Raising a lower bound with T1 and T2 operators, a few at a time: one C–N σ bond and one C–O π bond of N-methylacetamide with its C1–N bond stretched to 1.95 Å

N-methylacetamide (C₃H₇NO, SMILES CNC(C)=O, with its heavy atoms numbered from the left), with its C1–N bond stretched from 1.44 to 1.95 Å. Bond lengths in Å: C3–O 1.21. We keep 4 electrons in 4 localized RHF/6-31G orbitals, and freeze the other 36. Filled in the mean field: 1 = σ(C1–N), 2 = π(C3–O). Empty: 3 = σ*(C1–N), 4 = π*(C3–O).

Let a_p and b_p remove an up and a down electron from orbital p, and E_pq = a_p†a_q + b_p†b_q. Then H = Σ h_pq E_pq + ½ Σ (pq|rs) (E_pq E_rs − δ_qr E_ps) is defined by these rounded integrals, with h_pq = h_qp and (pq|rs) = (qp|rs) = (rs|pq). Any others are set to zero. That can drop small repulsion integrals, apart from their mean field, which we add to h. With that and the rounding, this H is only a model of the active space. Energies are in millihartree.
h11 = −1680, h22 = −1534, h33 = −1092, h44 = −1121, h13 = 151, h24 = 50
(11|11) = 614, (11|22) = 224, (11|33) = 536, (11|44) = 294, (22|22) = 606, (22|33) = 203, (22|44) = 485, (33|33) = 568, (33|44) = 256, (44|44) = 532
(13|13) = 158, (14|14) = 8, (24|24) = 133, (34|34) = 4
(11|13) = −95, (11|24) = 31, (22|13) = −28, (22|24) = −110, (33|13) = 6, (33|24) = 23, (44|13) = −64, (44|24) = 26
(12|14) = 2, (13|24) = −16, (14|34) = −5

E₀ is the lowest energy of this finite-basis H for N↑ = 2 up and N↓ = 2 down electrons. Write u_p = a_p†a_p and d_p = b_p†b_p for the occupations. ⟨H⟩ is linear in the moments, the expectation values of normal-ordered products, which make up the reduced density matrices (RDMs). As H is real, we can take the state to be real, so that a product and its adjoint have the same moment. We also average every state over exchanging up and down, so that ⟨d1⟩ = ⟨u1⟩ and so on. Minimizing ⟨H⟩ over all values of the moments that meet a chosen set of necessary conditions is a semidefinite program, and gives a lower bound (the variational 2-RDM method, or bootstrap).

The N-representability conditions that we impose are:
- Sum rules: ⟨(N↑ − 2)X⟩ = ⟨(N↓ − 2)X⟩ = 0, where X is 1, a_p†a_q or b_p†b_q.
- The square O†O has ⟨O†O⟩ ≥ 0 for every real combination O of the operators in a chosen basis, so that their moment matrix ⟨A†B⟩ is positive semidefinite. It has a block for each way of changing N↑ and N↓, up to exchanging them: a†a (with b†b and 1), a†b, aa, ba, a†a†, a†b†, a and a†. Complete blocks give the P (pair), Q (hole pair) and G (particle–hole) conditions.

For a cubic operator O, the three-body terms cancel in the anticommutator {O†, O} = O†O + OO†, which we take as its square. So ⟨{O†, O}⟩ ≥ 0 is one more condition on the same moments (Erdahl). Cubic operators in the basis get blocks of their own, with entries ⟨{A†, B}⟩. The blocks are a†aa (with b†ba) and b†aa, which if complete give the T2 condition, and aaa and baa, which give T1. As in the T2′ condition, block a†aa can also take linear operators L′ and L″, through ⟨(O + L′)†(O + L′) + (O + L″)(O + L″)†⟩ ≥ 0. We still write this as ⟨{O†, O}⟩, counting L′ and L″ among O's terms and marking them, as in a1′ and a1″.

This H is small enough to diagonalize, so we do that first. To make a trial state, we take the main kets of the exact lowest state, and optimize and round their amplitudes. This trial state, which we don't normalize, gives an upper bound. In its kets, pq creates the singlet pair a_p†b_q† + a_q†b_p†, and pp creates a_p†b_p†.
ψ = 500|11 22⟩ − 76|22 33⟩ − 69|11 44⟩ + 18|11 24⟩ + 13|13 22⟩ + 11|33 44⟩ + 6|13 24⟩ − 5|13 44⟩ − 4|24 33⟩ − 2|22 44⟩
Its energy is U ≈ −4355.254, and its correlation energy, counted from its first ket, is 43. The orbitals hold 1.95, 1.96, 0.05 and 0.04 electrons. By the gap we mean U minus the lower bound, and by a gain or loss a rise or fall of the lower bound. We also use E₀ to judge our progress and decide when to stop.

We start with every linear and quadratic operator in the basis. The bound is then −4356.095.

At each step we look for single operators or small groups that would rule out the current minimizer, and shortlist them, mainly by cheap estimates that use ψ. We try each candidate by solving again, and keep the one that raises the bound most per operator. Those that we show or work through are picked afterwards: the winner, and a sample that favours large gains and violations. Choices are made before rounding, and ties or very near ties are broken arbitrarily. Gains, losses and computed bounds follow from the rounded gaps, so a very small gain or loss shows as zero. Moments, matrix entries, weights and other diagnostics are each rounded from unrounded values, so they can disagree in the last digits, or show as zero when small. Numbers are computed in floating point unless they are called proved. Proved bounds are rounded outwards, and the windows between them come from the printed numbers, as do percentages. By the minimizer we mean the optimal moments, taken near their analytic centre if they aren't unique.

In tables, O combines the new operators, and perhaps some already in the basis, so that its square has a negative average at the minimizer.

Steps 1 to 4, showing only what we keep:
step | gap | add | O | ⟨{O†, O}⟩ | in ψ | gain
1 | 0.841 | d2a3, b3†b1a1, d3a3, a3″ | d2a3 + d3a3 − a3″ + 0.3 b3†b1a1 | −0.046 | 0.022 | 0.423
2 | 0.418 | u3a1 | d3a3 − 0.33 a3″ + 0.3 d2a3 − 0.2 u3a1 + 0.2 b3†b1a1 | −0.0010 | 0.0018 | 0.061
3 | 0.357 | b2†a3a1 | b2†a3a1 | −0.000082 | 0.000015 | 0.029
4 | 0.328 | b1†b3a3 | d3a3 − 0.8 u3a1 − 0.32 a3″ + 0.28 d2a3 + 0.19 b3†b1a1 + 0.1 b1†b3a3 | −0.00041 | 0.0014 | 0.029

The dual solution is a certificate: it writes ⟨H⟩ as the bound plus nonnegative terms, such as weighted squares. A term's slack is its value in ψ, so the slacks add up to the gap and show where the bound, or ψ, falls short. In a tight certificate, an operator's square can therefore have a large weight only if the operator nearly annihilates ψ. A certificate's split into squares isn't unique, so squares that we quote in different places can come from different splits. If a square averages to −v at the minimizer, forcing it up to zero should raise the bound by about kv²/2, where k is its stiffness. A new operator often gains more than that, since it allows other squares too. One extra solve gives the stiffness of every square: 1/k = gᵀ(∇²Φ)⁻¹g, where g is the gradient of that average with respect to the independent moments, and Φ = −μ Σ log det is the interior-point solver's barrier, summed over the blocks and scalar inequalities, at the central path's point with μ = gap/200.

Step 5. The gap is 0.299. We try 45 candidates, and show 7.
Slack in each block or other part of the certificate, leaving out any that rounds to zero: a†a 0.172, a†b 0.011, ba 0.024, a†b† 0.014, a†aa 0.068, b†aa 0.010.
add | lowest eigenvector of the enlarged matrix | eigenvalue −v | eigenvector's square in ψ | k | kv²/2 | gain
u4a3 | 0.7 d3a3 − 0.6 u3a1 − 0.3 a3″ + 0.06 u4a3 + … | −0.000011 | 0.00049 | 4500000 | <0.001 | 0.001
d1a3 | 0.7 d3a3 − 0.6 u3a1 − 0.4 a3″ + 0.2 d1a3 + … | −0.000077 | 0.00031 | 12000000 | 0.036 | 0.014
d2a1, a1′ | 0.8 u3a1 − 0.5 d3a3 + 0.2 a3″ − 0.2 d2a3 + … | −0.00014 | 0.00045 | 6600000 | 0.065 | 0.018
d4a3 | 0.6 u3a1 − 0.5 d3a3 + 0.4 a3″ − 0.2 d4a3 + … | −0.000084 | 0.00036 | 10000000 | 0.035 | 0.014
b1†a2a1 | 0.9 b2†a3a1 − 0.4 b1†a2a1 | −0.00014 | 0.00017 | 210000 | 0.002 | 0.004
b1†a3a2, b3†a3a2, b3†a4a3 | 0.6 b3†a3a2 − 0.6 b2†a3a1 − 0.5 b3†a4a3 − 0.1 b1†a3a2 | −0.00062 | 0.00010 | 74000 | 0.014 | 0.013
b1†a4a2, b4†a2a1 | b1†a4a2 + 0.01 b4†a2a1 | −0.000077 | 0.000032 | 6000000 | 0.018 | 0.020
We keep d1a3, which takes two electrons from σ(C1–N) and σ*(C1–N) and puts one into σ(C1–N). The new certificate has d1a3 in the square of d3a3 − 0.81 u3a1 − 0.58 a3″ + 0.35 d1a3 + 0.11 b1†b3a3 + …, with weight 95, and its cross terms with d1a3 supply 7.2 of the coefficient 24 of ⟨d3a1†a3⟩ in ⟨H⟩.

Step 6. The gap is 0.285. We try 41 candidates, and show 10.
Terms with most slack, taking at most one from each block: the square of a1†a3 + b1†b3 + 0.75 a2†a4 − 1.06 + … with weight 156 has 0.11; the square of d3a3 − 0.81 u3a1 − 0.58 a3″ + 0.35 d1a3 + … with weight 95 has 0.05.
(a) The minimizer has ⟨u3d4⟩ = 0.0024 (0.0008 in ψ). For A = b4†a3a1 and B = b1†a4a3,
⟨{A†, A}⟩ = ⟨u4⟩ + ⟨u1u3⟩ − ⟨u1d4⟩ − ⟨u3d4⟩ = 0
⟨{A†, B}⟩ = ⟨a1†b1†b4a4⟩ = −0.0094, ⟨{B†, B}⟩ = ⟨u1⟩ − ⟨u1d3⟩ − ⟨u1d4⟩ + ⟨u3u4⟩ = 0.96
So O = A + 0.01B has ⟨{O†, O}⟩ = −0.000092, against 0.000035 in ψ.
Adding b1†a4a3 and b4†a3a1 would give the enlarged matrix the lowest eigenvalue −0.000093, whose eigenvector's square has stiffness 3600000, which suggests a gain of 0.016. They gain 0.030, though neither helps alone.
(b) The minimizer has ⟨a1†b3†b2a2⟩ = −0.0004 (0.0000 in ψ; coefficient 0 in ⟨H⟩). For A = b1†a2a1, B = b2†a3a1, C = b3†a4a3 and D = b1†a3a2,
⟨{A†, A}⟩ = ⟨u1⟩ + ⟨u1u2⟩ − ⟨u1d1⟩ − ⟨u1d2⟩ = 0.00084
⟨{A†, B}⟩ = −⟨a1†b3†b2a2⟩ = 0.00041, ⟨{B†, B}⟩ = ⟨u2⟩ + ⟨u1u3⟩ − ⟨u1d2⟩ − ⟨u2d3⟩ = 0
⟨{A†, C}⟩ = 0, ⟨{B†, C}⟩ = ⟨a1†b3†b2a4⟩ = −0.0003, ⟨{C†, C}⟩ = ⟨u3⟩ + ⟨u3u4⟩ − ⟨u3d3⟩ − ⟨u3d4⟩ = 0.0008
⟨{A†, D}⟩ = ⟨d1a1†a3⟩ − ⟨u2a1†a3⟩ = 0.0063, ⟨{B†, D}⟩ = −⟨a1†b1†b2a2⟩ = 0.0002, ⟨{C†, D}⟩ = ⟨a1†b4†b2a3⟩ = −0.0023, ⟨{D†, D}⟩ = ⟨u1⟩ − ⟨u1d2⟩ − ⟨u1d3⟩ + ⟨u2u3⟩ = 0.039
So O = A − 0.8B − 0.5C − 0.2D has ⟨{O†, O}⟩ = −0.0012, against 0.00016 in ψ.
Adding b1†a2a1, b1†a3a2 and b3†a4a3 would give eigenvalue −0.00062 and stiffness 61000, so we expect 0.012. They gain 0.014, and separately they gain 0.006, 0.000 and 0.004.
(c) The minimizer has ⟨u3⟩ = 0.02393 (0.02366 in ψ) and ⟨a1†b1†b4a4⟩ = −0.009 (−0.004 in ψ; coefficient 16 in ⟨H⟩, counting every term with this moment). For A = b1a3a1 and B = b4a4a3,
⟨{A†, A}⟩ = 1 − 2⟨u1⟩ − ⟨u3⟩ + ⟨u1u3⟩ + ⟨u1d1⟩ + ⟨u1d3⟩ = 0
⟨{A†, B}⟩ = −⟨a1†b1†b4a4⟩ = 0.0094, ⟨{B†, B}⟩ = 1 − ⟨u3⟩ − 2⟨u4⟩ + ⟨u3u4⟩ + ⟨u3d4⟩ + ⟨u4d4⟩ = 0.96
So O = A − 0.01B has ⟨{O†, O}⟩ = −0.000092, against 0.000034 in ψ.
Adding b1a3a1 and b4a4a3 would give eigenvalue −0.000093 and stiffness 4000000, so we expect 0.017. They gain 0.023, though neither helps alone.
Gains from other candidates: a2†a4a3 → 0.006; b2†b4a1 → 0.003; b2†b4a3 → 0.001; d3a1 → 0.005; b3†b2a4 → 0.008; b1†a2a1 → 0.006; b1†a4a2 and b4†a2a1 → 0.023.
We keep b1†a4a3 and b4†a3a1.

Step 7. The gap is 0.255. We try 43 candidates, and show 6.
The minimizer has ⟨u3d4⟩ = 0.0022 (0.0008 in ψ) and ⟨a1†b3†b2a4⟩ = −0.0003 (0.0000 in ψ; coefficient 0 in ⟨H⟩). For A = b1†a2a1, B = b4†a3a1 and C = b1†a3a2,
⟨{A†, A}⟩ = ⟨u1⟩ + ⟨u1u2⟩ − ⟨u1d1⟩ − ⟨u1d2⟩ = 0.00087
⟨{A†, B}⟩ = −⟨a1†b3†b2a4⟩ = 0.00034, ⟨{B†, B}⟩ = ⟨u4⟩ + ⟨u1u3⟩ − ⟨u1d4⟩ − ⟨u3d4⟩ = 0.0000
⟨{A†, C}⟩ = ⟨d1a1†a3⟩ − ⟨u2a1†a3⟩ = 0.0064, ⟨{B†, C}⟩ = −⟨a1†b1†b4a2⟩ = 0.0000, ⟨{C†, C}⟩ = ⟨u1⟩ − ⟨u1d2⟩ − ⟨u1d3⟩ + ⟨u2u3⟩ = 0.039
So O = A − 0.8B − 0.2C has ⟨{O†, O}⟩ = −0.00067, against 0.00048 in ψ.
Adding b1†a2a1 and b1†a3a2 would give eigenvalue −0.00061 and stiffness 91000, so we expect 0.017. They gain 0.014, and separately they gain 0.007 and 0.001.
Other candidates:
add | eigenvector | −v | in ψ | k | kv²/2 | gain
a2†a4a3 | 0.7 d3a3 − 0.6 u3a1 − 0.4 a3″ − 0.008 a2†a4a3 + … | −0.000060 | 0.00021 | 7000000 | 0.013 | 0.012
b3†b2a2 | 0.7 d3a3 − 0.5 u3a1 − 0.4 a3″ − 0.003 b3†b2a2 + … | −0.0000089 | 0.00024 | 13000000 | 0.001 | 0.001
b1†a3a2, b3†a3a2 | 0.6 b3†a3a2 − 0.6 b4†a3a1 − 0.5 b2†a3a1 − 0.1 b1†a3a2 + … | −0.00041 | 0.000083 | 120000 | 0.010 | 0.011
b3†a4a3 | 0.7 b2†a3a1 + 0.6 b3†a4a3 − 0.4 b4†a3a1 + … | −0.00028 | 0.00015 | 120000 | 0.005 | 0.006
b4a3a1 | b4a3a1 | −0.000016 | 0 | 17000000 | 0.002 | 0.002
We keep a2†a4a3, which takes two electrons from σ*(C1–N) and π*(C3–O) and puts one into π(C3–O).

Step 8. The gap is 0.243. We try 44 candidates, and show 10.
The minimizer has ⟨u3d4⟩ = 0.0019 (0.0008 in ψ) and ⟨a1†b3†b2a4⟩ = −0.0003 (0.0000 in ψ; coefficient 0 in ⟨H⟩). For A = b1†a2a1, B = b4†a3a1 and C = b1†a3a2,
⟨{A†, A}⟩ = ⟨u1⟩ + ⟨u1u2⟩ − ⟨u1d1⟩ − ⟨u1d2⟩ = 0.00083
⟨{A†, B}⟩ = −⟨a1†b3†b2a4⟩ = 0.00033, ⟨{B†, B}⟩ = ⟨u4⟩ + ⟨u1u3⟩ − ⟨u1d4⟩ − ⟨u3d4⟩ = 0.0000
⟨{A†, C}⟩ = ⟨d1a1†a3⟩ − ⟨u2a1†a3⟩ = 0.0063, ⟨{B†, C}⟩ = −⟨a1†b1†b4a2⟩ = 0.0000, ⟨{C†, C}⟩ = ⟨u1⟩ − ⟨u1d2⟩ − ⟨u1d3⟩ + ⟨u2u3⟩ = 0.040
So O = A − 0.8B − 0.2C has ⟨{O†, O}⟩ = −0.00062, against 0.00048 in ψ.
Adding b1†a2a1 and b1†a3a2 would give eigenvalue −0.00059 and stiffness 90000, so we expect 0.016. They gain 0.014, and separately they gain 0.008 and 0.001.
Other candidates:
add | eigenvector | −v | in ψ | k | kv²/2 | gain
u2a1 | 0.8 u3a1 − 0.6 d3a3 + 0.2 a3″ − 0.01 u2a1 + … | −0.000034 | 0.00017 | 19000000 | 0.011 | 0.009
a4†a2a1 | 0.6 d3a3 − 0.6 u3a1 − 0.4 a3″ − 0.004 a4†a2a1 + … | −0.000013 | 0.00015 | 42000000 | 0.004 | 0.004
d3a1 | 0.7 u3a1 − 0.6 d3a3 + 0.3 a3″ − 0.2 d3a1 + … | −0.000043 | 0.00016 | 6200000 | 0.006 | 0.009
b3†b1a3 | 0.6 d3a3 − 0.5 u3a1 + 0.4 b3†b1a3 − 0.3 a3″ + … | −0.000072 | 0.00024 | 2400000 | 0.006 | 0.012
b4†b2a1 | 0.6 d3a3 − 0.6 u3a1 − 0.4 a3″ − 0.003 b4†b2a1 + … | −0.000010 | 0.00015 | 53000000 | 0.003 | 0.003
a1″ | 0.7 d3a3 − 0.5 a1″ − 0.4 a3″ + 0.3 d1a3 + … | −0.0000075 | 0.00020 | 35000000 | 0.001 | 0.002
b3†a4a3 | 0.7 b2†a3a1 + 0.6 b3†a4a3 − 0.4 b4†a3a1 + … | −0.00028 | 0.00016 | 120000 | 0.005 | 0.006
b4†a4a2 | 0.9 b4†a4a2 + 0.5 b4†a3a1 + … | −0.000043 | 0.000021 | 3000000 | 0.003 | 0.007
b4a3a1 | b4a3a1 | −0.000014 | 0 | 19000000 | 0.002 | 0.004
We keep b3†b1a3, which takes two electrons from σ(C1–N) and σ*(C1–N) and puts one into σ*(C1–N).

Step 9. The gap is 0.231. We try 46 candidates, and show 6.
The minimizer has ⟨u1d4⟩ = 0.0191 (0.0197 in ψ) and ⟨u4⟩ = 0.02075 (0.02042 in ψ). For A = b4a3a1 and B = b1a3a2,
⟨{A†, A}⟩ = 1 − ⟨u1⟩ − ⟨u3⟩ − ⟨u4⟩ + ⟨u1u3⟩ + ⟨u1d4⟩ + ⟨u3d4⟩ = −0.00001
⟨{A†, B}⟩ = ⟨a1†b2†b1a4⟩ = −0.00030, ⟨{B†, B}⟩ = 1 − ⟨u1⟩ − ⟨u2⟩ − ⟨u3⟩ + ⟨u1d2⟩ + ⟨u1d3⟩ + ⟨u2u3⟩ = 0.0014
So O = A + 0.2B has ⟨{O†, O}⟩ = −0.000074, against 0.000041 in ψ.
Adding b4a3a1 and b1a3a2 would give eigenvalue −0.000074 and stiffness 1800000, so we expect 0.005. They gain 0.009, and separately they gain 0.003 and 0.000.
Other candidates:
add | eigenvector | −v | in ψ | k | kv²/2 | gain
b2†b4a3 | 0.6 d3a3 − 0.6 u3a1 − 0.4 a3″ − 0.009 b2†b4a3 + … | −0.000066 | 0.00014 | 18000000 | 0.039 | 0.018
b4†b2a3 | 0.6 d3a3 − 0.5 u3a1 + 0.4 b3†b1a3 + 0.03 b4†b2a3 + … | −0.0000080 | 0.00020 | 17000000 | 0.001 | 0.001
b1†a2a1, b1†a3a2 | 0.8 b1†a2a1 − 0.5 b4†a3a1 − 0.4 b2†a3a1 − 0.1 b1†a3a2 + … | −0.00059 | 0.00011 | 85000 | 0.015 | 0.012
b1†a2a1, b1†a3a2, b3†a4a3 | 0.7 b1†a2a1 − 0.5 b2†a3a1 − 0.4 b3†a4a3 − 0.3 b4†a3a1 + … | −0.00067 | 0.000042 | 80000 | 0.018 | 0.014
b3†a4a3 | 0.7 b2†a3a1 + 0.6 b3†a4a3 − 0.4 b4†a3a1 + … | −0.00029 | 0.00016 | 110000 | 0.005 | 0.005
We keep b2†b4a3, which takes two electrons from σ*(C1–N) and π*(C3–O) and puts one into π(C3–O).

Step 10. The gap is 0.213. We try 39 candidates, and show 7.
Terms with most slack: the square of a1†a3 + b1†b3 + 0.97 a2†a4 + 0.97 b2†b4 + … with weight 112 has 0.09; the square of u3a1 − 0.95 d3a3 + 0.65 a3″ − 0.48 b3†b1a3 + … with weight 120 has 0.035.
The minimizer has ⟨a1†b3†b2a4⟩ = −0.0003 (0.0000 in ψ; coefficient 0 in ⟨H⟩) and ⟨u3d4⟩ = 0.0012 (0.0008 in ψ). For A = b2†a3a1, B = b3†a4a3 and C = b1†a4a3,
⟨{A†, A}⟩ = ⟨u2⟩ + ⟨u1u3⟩ − ⟨u1d2⟩ − ⟨u2d3⟩ = 0
⟨{A†, B}⟩ = ⟨a1†b3†b2a4⟩ = −0.00033, ⟨{B†, B}⟩ = ⟨u3⟩ + ⟨u3u4⟩ − ⟨u3d3⟩ − ⟨u3d4⟩ = 0.00091
⟨{A†, C}⟩ = ⟨a1†b1†b4a2⟩ = 0.000, ⟨{B†, C}⟩ = ⟨a1†a3⟩ − ⟨d3a1†a3⟩ − ⟨d4a1†a3⟩ = 0.025, ⟨{C†, C}⟩ = ⟨u1⟩ − ⟨u1d3⟩ − ⟨u1d4⟩ + ⟨u3u4⟩ = 0.96
So O = A + 0.7B − 0.02C has ⟨{O†, O}⟩ = −0.00033, against 0.00024 in ψ.
Adding b3†a4a3 would give eigenvalue −0.00026 and stiffness 96000, so we expect 0.003. It gains 0.005.
Other candidates:
add | eigenvector | −v | in ψ | k | kv²/2 | gain
b1†b4a2 | 0.6 u3a1 − 0.5 d3a3 + 0.4 a3″ − 0.2 b1†b4a2 + … | −0.000033 | 0.00015 | 2000000 | 0.001 | 0.004
d2a1 | 0.9 u3a1 − 0.4 d3a3 + 0.2 a3″ − 0.014 d2a1 + … | −0.000058 | 0.000083 | 18000000 | 0.030 | 0.028
a1′ | 0.9 u3a1 − 0.3 d3a3 − 0.2 b3†b1a3 − 0.017 a1′ + … | −0.000066 | 0.000080 | 21000000 | 0.046 | 0.033
a1′, a1″ | 0.6 a1″ + 0.6 u3a1 − 0.4 d3a3 − 0.2 b3†b1a3 + … | −0.00013 | 0.00014 | 6700000 | 0.057 | 0.049
b1†a2a1, b1†a3a2 | 0.8 b1†a2a1 − 0.5 b4†a3a1 − 0.4 b2†a3a1 − 0.1 b1†a3a2 + … | −0.00057 | 0.00010 | 68000 | 0.011 | 0.011
b4a3a1 | b4a3a1 | −0.000015 | 0 | 17000000 | 0.002 | 0.002
We keep a1′.

Step 11. The gap is 0.180. We try 31 candidates, and show 8.
Slack by part: a†a 0.099, a†b 0.008, ba 0.015, a†b† 0.005, a†aa 0.036, b†aa 0.017.
The minimizer has ⟨a2†b2†b3a3⟩ = 0.007 (0.000 in ψ; coefficient 0 in ⟨H⟩). For A = b2†a3a1 and B = b3†a2a1,
⟨{A†, A}⟩ = ⟨u2⟩ + ⟨u1u3⟩ − ⟨u1d2⟩ − ⟨u2d3⟩ = 0
⟨{A†, B}⟩ = −⟨a2†b2†b3a3⟩ = −0.0067, ⟨{B†, B}⟩ = ⟨u3⟩ + ⟨u1u2⟩ − ⟨u1d3⟩ − ⟨u2d3⟩ = 0.96
So O = A + 0.01B has ⟨{O†, O}⟩ = −0.000038, against 0.00011 in ψ.
Adding b3†a2a1 would give eigenvalue −0.000046 and stiffness 2700000, so we expect 0.003. It gains 0.006.
Other candidates:
add | eigenvector | −v | in ψ | k | kv²/2 | gain
a1″ | 0.8 a1″ + 0.4 u3a1 − 0.3 d3a3 − 0.2 b1†b3a3 + … | −0.000049 | 0.00010 | 11000000 | 0.013 | 0.016
b1†a2a1 | 0.7 b4†a3a1 + 0.6 b2†a3a1 − 0.4 b1†a2a1 + … | −0.00022 | 0.00018 | 160000 | 0.004 | 0.006
b1†a2a1, b1†a3a2 | 0.7 b1†a2a1 − 0.5 b4†a3a1 − 0.4 b2†a3a1 − 0.1 b1†a3a2 + … | −0.00050 | 0.000093 | 81000 | 0.010 | 0.010
b1†a3a1 | b1†a3a1 | −0.000018 | 0 | 4200000 | 0.001 | 0.001
b1†a3a2, b3†a3a2 | 0.6 b3†a3a2 − 0.6 b4†a3a1 − 0.5 b2†a3a1 − 0.09 b1†a3a2 + … | −0.00042 | 0.000080 | 88000 | 0.008 | 0.009
b3†a4a1 | b4†a3a1 − 0.3 b2†a3a1 − 0.06 b3†a4a1 + … | −0.000056 | 0.000069 | 2100000 | 0.003 | 0.007
b4a3a1 | b4a3a1 | −0.000020 | 0 | 11000000 | 0.002 | 0.003
We keep a1″.

Step 12. The gap is 0.164. We try 39 candidates, and show 7.
add | eigenvector | −v | in ψ | k | kv²/2 | gain
b1†b2a4 | 0.9 a1″ + 0.3 d1a3 + 0.2 b1†b2a4 + 0.2 u3a1 + … | −0.000041 | 0.00013 | 1600000 | 0.001 | 0.007
b1†b4a4 | 0.9 a1″ − 0.2 d3a3 − 0.2 b3†b1a3 − 0.007 b1†b4a4 + … | −0.000040 | 0.000066 | 14000000 | 0.011 | 0.018
b4†b2a3 | 0.7 a1″ + 0.6 u3a1 − 0.3 b3†b1a3 − 0.03 b4†b2a3 + … | −0.000013 | 0.00011 | 37000000 | 0.003 | 0.006
b1†a2a1, b1†a3a2 | 0.7 b1†a2a1 − 0.6 b4†a3a1 − 0.5 b2†a3a1 − 0.1 b1†a3a2 + … | −0.00043 | 0.000087 | 81000 | 0.007 | 0.011
b1†a3a2, b3†a3a2 | 0.6 b3†a3a2 − 0.6 b4†a3a1 − 0.4 b2†a3a1 − 0.1 b1†a3a2 + … | −0.00041 | 0.000080 | 84000 | 0.007 | 0.010
b4a3a1, b1a3a2 | b4a3a1 + 0.2 b1a3a2 | −0.000070 | 0.000042 | 1600000 | 0.004 | 0.006
b1a4a1, b2a4a2, b1a4a3 | 0.8 b2a4a2 + 0.6 b1a4a3 − 0.1 b1a4a1 | −0.00024 | 0.000082 | 240000 | 0.007 | 0.009
We keep b1†b4a4, which takes two electrons from π*(C3–O) and puts one into σ(C1–N).

Step 13. The gap is 0.146. We try 34 candidates, and show 8.
Terms with most slack: the square of a2†a4 + b2†b4 + 0.14 a4†a2 − 0.18 + … with weight 230 has 0.065; the square of a1″ − 0.21 d3a3 − 0.17 b3†b1a3 − 0.14 b1†b3a3 + … with weight 839 has 0.046.
add | eigenvector | −v | in ψ | k | kv²/2 | gain
u2a3 | 0.6 a1″ + 0.6 u3a1 − 0.3 u2a3 − 0.2 d3a3 + … | −0.000054 | 0.00012 | 5400000 | 0.008 | 0.007
u4a1 | 0.6 u3a1 + 0.6 a1″ − 0.4 d3a3 + 0.022 u4a1 + … | −0.0000057 | 0.00010 | 11000000 | <0.001 | 0.001
b1†b4a2 | 0.7 b1†b4a2 − 0.4 a3″ + 0.4 d1a3 + 0.3 d3a3 + … | −0.00011 | 0.00023 | 90000 | 0.001 | 0.001
b3†b2a4 | 0.9 a1″ − 0.2 b3†b2a4 − 0.2 b3†b1a3 − 0.1 b1†b3a3 + … | −0.000061 | 0.00014 | 450000 | 0.001 | 0.002
b4†b2a3 | 0.6 a1″ + 0.6 u3a1 − 0.3 b3†b1a3 − 0.03 b4†b2a3 + … | −0.000015 | 0.00012 | 20000000 | 0.002 | 0.006
b1†a2a1, b1†a3a2 | 0.7 b1†a2a1 − 0.6 b4†a3a1 − 0.4 b2†a3a1 − 0.1 b1†a3a2 + … | −0.00033 | 0.000085 | 82000 | 0.004 | 0.007
b3†a4a3 | 0.7 b2†a3a1 − 0.6 b4†a3a1 + 0.5 b3†a4a3 + … | −0.00015 | 0.00010 | 160000 | 0.002 | 0.003
b4a3a1, b1a3a2 | b4a3a1 + 0.2 b1a3a2 | −0.000077 | 0.000054 | 1400000 | 0.004 | 0.004
We keep u2a3, which takes two electrons from π(C3–O) and σ*(C1–N) and puts one into π(C3–O).

Step 14. The gap is 0.139. We try 37 candidates, and show 9.
add | eigenvector | −v | in ψ | k | kv²/2 | gain
u2a1 | 0.5 u3a1 + 0.4 a3″ + 0.4 a1″ − 0.05 u2a1 + … | −0.000015 | 0.00013 | 790000 | <0.001 | 0.001
b1†b4a2 | 0.7 b1†b4a2 − 0.4 a3″ + 0.3 d1a3 + 0.3 d2a3 + … | −0.00031 | 0.00033 | 38000 | 0.002 | 0.002
b1†b2a4 | 0.7 a1″ + 0.3 a3″ − 0.3 d3a3 − 0.3 b1†b2a4 + … | −0.000027 | 0.000069 | 880000 | <0.001 | 0.001
b4†b3a4 | 0.9 a1″ − 0.3 u3a1 + 0.1 b4†b3a4 − 0.1 b1†b3a3 + … | −0.000025 | 0.000052 | 8000000 | 0.003 | 0.005
b2†b3a2 | 0.9 a1″ − 0.2 u3a1 − 0.2 d2a3 − 0.2 b2†b3a2 + … | −0.000042 | 0.00011 | 1000000 | 0.001 | 0.005
d3a1 | 0.6 u3a1 − 0.4 b3†b1a3 + 0.4 a1″ + 0.3 d3a1 + … | −0.000027 | 0.000092 | 5300000 | 0.002 | 0.004
b1†a2a1, b1†a3a2 | 0.8 b1†a2a1 − 0.5 b4†a3a1 − 0.4 b2†a3a1 − 0.1 b1†a3a2 + … | −0.00041 | 0.00011 | 72000 | 0.006 | 0.008
b1†a4a1 | 0.7 b2†a3a1 − 0.6 b4†a3a1 − 0.3 b1†a4a1 + … | −0.000092 | 0.000057 | 330000 | 0.001 | 0.003
b4a3a1, b1a3a2 | b4a3a1 + 0.2 b1a3a2 | −0.000065 | 0.000042 | 1800000 | 0.004 | 0.004
We keep b4†b3a4, which takes two electrons from σ*(C1–N) and π*(C3–O) and puts one into π*(C3–O).

Step 15. The gap is 0.134. We try 35 candidates, and show 8.
add | eigenvector | −v | in ψ | k | kv²/2 | gain
u2a1 | 0.5 a3″ + 0.4 u3a1 − 0.4 d1a3 − 0.05 u2a1 + … | −0.000013 | 0.00014 | 620000 | <0.001 | 0.001
b1†b4a2 | 0.7 b1†b4a2 + 0.4 d1a3 − 0.4 a3″ − 0.3 u2a3 + … | −0.00032 | 0.00034 | 38000 | 0.002 | 0.002
b1†b2a4 | 0.7 a1″ + 0.4 a3″ − 0.3 d3a3 − 0.3 b1†b2a4 + … | −0.000015 | 0.000076 | 1100000 | <0.001 | 0.001
b2†b4a1 | 0.6 d2a3 − 0.5 u2a3 − 0.4 a3″ + 0.08 b2†b4a1 + … | −0.00021 | 0.000073 | 72000 | 0.002 | 0.003
b2†b1a2 | 0.9 a1″ − 0.2 d3a3 − 0.1 b3†b1a3 + 0.1 b2†b1a2 + … | −0.000028 | 0.000067 | 1700000 | 0.001 | 0.002
d3a1 | 0.6 u3a1 + 0.5 a1″ − 0.4 b3†b1a3 + 0.3 d3a1 + … | −0.000032 | 0.000089 | 6100000 | 0.003 | 0.005
b1†a2a1, b1†a3a2, b4†a4a2 | 0.8 b1†a2a1 − 0.4 b4†a3a1 + 0.4 b4†a4a2 − 0.3 b2†a3a1 + … | −0.00048 | 0.00010 | 86000 | 0.010 | 0.010
b3†a3a2 | 0.9 b4†a3a1 + 0.5 b2†a3a1 − 0.2 b3†a3a2 + … | −0.000074 | 0.000058 | 470000 | 0.001 | 0.002
We keep d3a1, which takes two electrons from σ(C1–N) and σ*(C1–N) and puts one into σ*(C1–N).

Step 16. The gap is 0.129. We try 39 candidates, and show 9.
add | eigenvector | −v | in ψ | k | kv²/2 | gain
u1a3 | 0.5 u1a3 − 0.5 a3″ + 0.4 u3a1 − 0.4 b3†b1a3 + … | −0.000012 | 0.000046 | 5600000 | <0.001 | 0.001
u4a3 | 0.5 a1″ + 0.4 u3a1 − 0.4 u2a3 − 0.3 u4a3 + … | −0.000015 | 0.000063 | 19000000 | 0.002 | 0.002
d1a1 | 0.8 a1″ − 0.3 d1a1 + 0.3 a1′ − 0.2 d3a1 + … | −0.0000058 | 0.000010 | 37000000 | 0.001 | 0.006
b1†b4a2 | 0.7 b1†b4a2 − 0.4 a3″ + 0.4 d1a3 + 0.3 d2a3 + … | −0.00028 | 0.00032 | 45000 | 0.002 | 0.003
b2†b4a1 | 0.5 d2a3 − 0.5 u2a3 − 0.4 a3″ + 0.08 b2†b4a1 + … | −0.00017 | 0.000074 | 81000 | 0.001 | 0.002
b2†b1a2 | 0.8 a1″ − 0.4 b3†b1a3 + 0.2 d3a1 + 0.2 b2†b1a2 + … | −0.000049 | 0.00010 | 680000 | 0.001 | 0.002
b1†a2a1, b1†a3a2 | 0.7 b1†a2a1 − 0.5 b4†a3a1 − 0.4 b2†a3a1 − 0.1 b1†a3a2 + … | −0.00038 | 0.00010 | 76000 | 0.005 | 0.007
b1†a2a1, b1†a3a2, b4†a4a2 | 0.7 b1†a2a1 − 0.4 b4†a3a1 + 0.4 b4†a4a2 − 0.3 b2†a3a1 + … | −0.00046 | 0.00010 | 90000 | 0.010 | 0.010
b1†a4a1 | 0.7 b2†a3a1 − 0.6 b4†a3a1 − 0.3 b1†a4a1 + … | −0.00010 | 0.000066 | 270000 | 0.001 | 0.003
We keep d1a1, which takes two electrons from σ(C1–N) and puts one into σ(C1–N).

Step 17. The gap is 0.123. We try 52 candidates, and show 7.
Gains from some candidates: b1†b4a2 → 0.003; b2†b4a1 → 0.002; b2†b3a2 → 0.003; b3†b4a2 → 0.003; b1†a2a1, b1†a3a2 and b4†a4a2 → 0.007; b4†a4a2 → 0.000; b2a2a1, b4a2a1 and b1a4a2 → 0.003.
A larger group can help where its members can't. So when progress is slow, we may also add many of a block's operators at once, and repeatedly drop those that the certificate needs least. Of the groups along the way that are small enough for one step (never over 14) and keep over 15% of the gain that the pruning starts with, we take the one that gains most per operator. Blocks that are hardly violated or lack fewer than four operators are left out. A dash means that the operators added gain too little to be worth pruning, or that pruning left no such group. In block a†aa the pruning starts from only 64 of the missing operators.
block | lowest eigenvalue if complete | missing operators | gain from all | group left by pruning | its gain | per operator
a†aa | −0.0015 | 79 | 0.116 | a3†a4a1, d1a4, b2†b4a2, b2†b4a4, b3†b1a4, b4†b2a2, d4a2, b4†b2a4, a4′ | 0.029 | 0.0032
b†aa | −0.00067 | 21 | 0.061 | b2†a4a1, b2†a3a2, b2†a4a3, b4†a3a2, b4†a4a3 | 0.037 | 0.0074
baa | −0.00067 | 24 | 0.061 | b2a2a1, b4a2a1, b2a4a1, b4a4a1, b2a3a2 | 0.037 | 0.0074
We keep b2a2a1, b4a2a1, b2a4a1, b4a4a1 and b2a3a2.

Step 18. The gap is 0.086. We try 55 candidates, and show 7.
Slack by part: a†a 0.014, a†b 0.004, ba 0.005, a†b† 0.021, a†aa 0.039, baa 0.003.
Terms with most slack: the square of a1″ + 0.33 u3a1 − 0.28 d1a1 + 0.26 a1′ + … with weight 670 has 0.038; the square of a2†b2† + 0.13 a4†b4† − 0.12 a2†b4† − 0.12 a4†b2† + … with weight 697 has 0.021; the square of a1†a3 + b1†b3 − 0.83 a2†a4 − 0.83 b2†b4 + … with weight 39 has 0.009.
Gains from some candidates: b1†a2a1, b1†a3a2, b3†a3a2, b3†a4a3 and b4†a4a2 → 0.010; b1†a2a1, b1†a3a2, b3†a3a2 and b4†a4a2 → 0.005; b1†a2a1, b1†a3a2 and b4†a4a2 → 0.004; b1†a3a1, b2†a4a3 and b4†a4a3 → 0.001; b1a2a1, b2a3a1 and b1a3a2 → 0.001; b3a3a1 → 0.001; b1a4a2 → 0.001.
We again add many operators at once and prune them. In block a†aa the pruning starts from only 64 of the missing operators.
block | lowest eigenvalue if complete | missing operators | gain from all | group left by pruning | its gain | per operator
a†aa | −0.0012 | 79 | 0.079 | u1a4, a1†a3a2, a1†a4a3, u4a2, b1†b3a4, b2†b4a4, b3†b1a4, d3a4, b4†b2a2, d4a2, b4†b2a4, a4″ | 0.049 | 0.0041
b†aa | −0.00037 | 21 | 0.024 | b1†a2a1, b1†a3a2, b3†a2a1, b3†a4a1, b3†a3a2 | 0.020 | 0.0040
baa | −0.00037 | 19 | 0.024 | b1a2a1, b1a4a1, b3a4a1, b3a3a2, b1a4a3, b3a4a3 | 0.016 | 0.0027
We keep u1a4, a1†a3a2, a1†a4a3, u4a2, b1†b3a4, b2†b4a4, b3†b1a4, d3a4, b4†b2a2, d4a2, b4†b2a4 and a4″.

With 37 operators added, the bound is −4355.291 and the gap is 0.037. We stop here, because little is left to gain in this way.

To judge what completing one block would gain, we can add up kv²/2 over the negative eigenvectors that it would have at the last minimizer:
block | lowest eigenvalue | Σ kv²/2 | gain
a†aa | −0.0013 | 0.23 | 0.030
b†aa | −0.00064 | 0.073 | 0.012
aaa | 0 | 0 | 0.000
baa | −0.00064 | 0.073 | 0.012
Completing every cubic block would leave a gap of 0.007.

Call an orbital full if it holds over 1.5 electrons in ψ, empty if under 0.5, and otherwise half-full. This is what the bound loses when a whole class of operators is taken out of the basis, leaving aside the constant and any linear operators:
takes electrons from | puts them into | operators | loss
empty, full | full | 6 | 0.276
empty, empty | full | 8 | 0.146
empty, full | empty | 8 | 0.097
full, full | full | 1 | 0.004
full, full | empty | 2 | 0.254
empty, empty | empty | 3 | 0.191
full, full, full | – | 1 | 0.056
empty, full, full | – | 3 | 0.062
empty, empty, full | – | 1 | 0.022

A cheaper search takes the candidate with the highest score per operator at each step, without trying the others. Let −v be the lowest eigenvalue that the candidate's block would have at the minimizer, and s the average in ψ of that eigenvector's square. From the same start, each score picks up to 13 operators, and stops sooner if it finds no candidate that fits. These are its picks, and the gap after each:
By the violation v: b1†a3a2 and b3†a2a1 → 0.641; b2†a3a1 → 0.544; b1†a2a1 → 0.461; d2a3, b3†b1a1, d3a3 and a3″ → 0.331; u3a1 → 0.274; b4†a4a2 → 0.268; b1†a4a1 → 0.254; b3†a4a1 → 0.190; b3†a3a2 → 0.129.
By the relative violation v/(v + s): b1†a3a1 → 0.835; b4†a4a2 → 0.833; b1†a4a1 → 0.831; b4†a3a1 → 0.829; b1†a4a3 → 0.803; b2†a3a1 → 0.800; b3†a2a1 → 0.795; b3†a3a2 → 0.790; b3†a4a3 → 0.784; b1†a2a1 → 0.783; b1†a3a2 → 0.101; b3†a4a1 → 0.091; b2†a4a2 → 0.091.
By their product v²/(v + s): b1†a3a2 and b3†a2a1 → 0.641; u2a3, b3†b1a1, d3a3 and a3″ → 0.419; u3a1 → 0.361; b1†a4a1, b2†a3a1 and b3†a3a2 → 0.270; b1†a2a1 and b3†a4a1 → 0.131; b4†a4a2 → 0.129.
By the estimate kv²/2, capped at gap × v/(v + s): b1†a3a2 and b3†a2a1 → 0.641; b3†a3a2 → 0.544; b2†a3a1 → 0.465; d1a3, d2a3, b3†b1a1 and a3′ → 0.332; d1a1 → 0.286; d4a1 → 0.264; a1′ → 0.240; b2†b4a1 → 0.225; a2†a4a1 → 0.215.
The search above left 0.213 after 13 operators.

The sum-of-squares certificate for the conditions that we chose, rounded to rational numbers and verified in exact arithmetic, proves E₀ ≥ −4355.291. These are some of its main squares:
weight | operator | slack
343 | a2†b2† − 0.25 a2†b4† − 0.25 a4†b2† + 0.12 a4†b4† + … | 0.002
48 | a2†a4 − 0.82 a1†a3 − 0.74 b1†b3 − 0.78 + … | 0.003
1197 | a1″ − 0.64 d1a1 + 0.63 a1′ − 0.56 d3a1 + … | 0.003
257 | b4a2a1 + 0.53 b2a4a1 − 0.11 b2a3a2 + 0.06 b4a4a1 + … | 0.002
178 | d3a1 + 0.94 u3a1 − 0.64 a1′ + 0.6 d1a1 + … | 0.004
104 | a4″ − 0.93 u1a4 + 0.91 d4a2 − 0.89 d3a4 + … | 0.014
To see why a2†b2† and a4†b4† go together, note that a2†b2†|11 44⟩ = a4†b4†|11 22⟩. These kets have amplitudes −69 and 500 in ψ, so they cancel in a2†b2† + 0.14 a4†b4†. Its square averages to 0.00008 in ψ, against 0.019 for a2†b2† alone.
Since a2†a4 puts an electron into the nearly full π(C3–O), it nearly annihilates ψ, and its square averages to only 0.020 there.
Since b4a2a1 takes an electron from the nearly empty π*(C3–O), and its adjoint puts an electron into the nearly full π(C3–O), both nearly annihilate ψ, and its square averages to only 0.0016 there.

With the trial state, we have proved −4355.291 ≤ E₀ ≤ −4355.254, a window of 0.037, or 0.086% of ψ's correlation energy. Our earlier diagonalization gave E₀ ≈ −4355.259, so the lower bound is off by 0.032 and the upper by 0.005.